Random isotopes in a harmonic stacked triangular lattice: the zero-point energy

Atoms of mass 1 on the infinite stacked triangular lattice (triangular layers directly above one another) have one displacement x each. A site has 6 in-plane bonds and 2 interlayer bonds. A bond costs ½K(x_i − x_j)², with K = 4 (in-plane) and 1 (interlayer), and each site has a tether 8x². Independently, with probability 2/3, each atom has its mass multiplied by 1/4.
Bound the quantum ground-state energy per atom, e, with ħ = 1.

Bounds and ranges, including those in percent, are rounded outwards (lower ends down, upper ends up). Gaps and other percentages come from the printed bounds.

Let ξ = 1 or 4 be the factor on an atom's inverse mass, so that ξ_k = ⟨ξᵏ⟩ = 3, 11, 43, 171. With D the force-constant matrix in mass-weighted coordinates, e = ½ tr √D per atom. This is 3.21434 to 3.21435 if every ξ = 1, and 6.42868 to 6.42869 if every ξ = 4. It is jointly concave in the ξ's and, as a trace norm, jointly convex in their square roots. By Jensen's inequality, the uniform crystal with ξ = 3 gives e ≤ 5.568, and that with ξ = 25/9 = ⟨√ξ⟩² gives e ≥ 5.357. The latter is also the energy of two pure domains, up to rounding.

At most μ₀ = 1 mode per atom can have ω > 0. The moments μ_k = tr Dᵏ per atom are sums over closed walks on the atoms. Staying has the weight 42/m, and stepping along a bond −K/m. Using one atom j times brings a factor ξ_j:
μ₁ = 42ξ₁ = 126
μ₂ = 1764ξ₂ + 98ξ₁² = 20286
μ₃ = 74088ξ₃ + 12348ξ₁ξ₂ − 768ξ₁³ = 3572532
μ₄ = 3111696ξ₄ + 691488ξ₁ξ₃ + 347282ξ₂² − 112892ξ₁²ξ₂ + 6528ξ₁⁴ = 652675550

Now 2e sums ω over the modes, and μ_k sums ω²ᵏ. By Hölder's inequality, e ≤ ½√(μ₀μ₁) ≤ 5.6125 and e ≥ ½√(μ₁³/μ₂) ≥ 4.9650. Polynomials that are nonnegative for ω ≥ 0 and have no odd power beyond ω, summed over the modes, do better:
(ω − 7)²(ω − 14)²(ω² + 42ω + 539) = ω⁶ − 588ω⁴ + 180075ω² − 1815156ω + 5176556 ≥ 0, so 3630312e ≤ 5176556μ₀ + 180075μ₁ − 588μ₂ + μ₃, or e ≤ 5.3743.
ω(ω − 8)²(ω − 14)²(149ω³ + 6556ω² + 102356ω + 596288) = 149ω⁸ − 80616ω⁶ + 15792464ω⁴ − 1654553600ω² + 7479836672ω ≥ 0, so 14959673344e ≥ 1654553600μ₁ − 15792464μ₂ + 80616μ₃ − 149μ₄, or e ≥ 5.2716.

Such polynomials with n double roots need the moments up to μ_2n, and the best roots are Gauss nodes. The moments are exact, from an expansion in the fluctuations of ξ with the listed number of terms.
n | μ_2n/μ_(2n−1) | terms | e ≥ | e ≤ | gap/upper bound | seconds from n − 1 to n
2 | 183 | 1198 | 5.278 | 5.373 | 1.8% | 0.005
3 | 189 | 12774 | 5.3503 | 5.3605 | 0.19% | 0.02
4 | 193 | 126570 | 5.35719 | 5.35959 | 0.045% | 0.2
5 | 196 | 1213684 | 5.35869 | 5.35937 | 0.013% | 3
In all, 5.35869 ≤ e ≤ 5.35937.

The random mixture lies 0.02% to 0.04% above two pure domains, so zero-point motion strictly favours demixing. At other probabilities, with n = 4 or the domains for the lower bound:
probability | μ₁ | μ₂ | e ≥ | e ≤ | excess over domains
0.1 | 54.6 | 4575.62 | 3.53577 (domains) | 3.53676 | at most 0.028%
0.25 | 73.5 | 8679.125 | 4.01792 (domains) | 4.01987 | at most 0.049%
0.5 | 105 | 15606.5 | 4.82151 (domains) | 4.82420 | at most 0.056%
0.75 | 136.5 | 22644.125 | 5.62533 | 5.62705 | 0.003% to 0.035%
0.9 | 155.4 | 26919.62 | 6.10724 (domains) | 6.10818 | at most 0.016%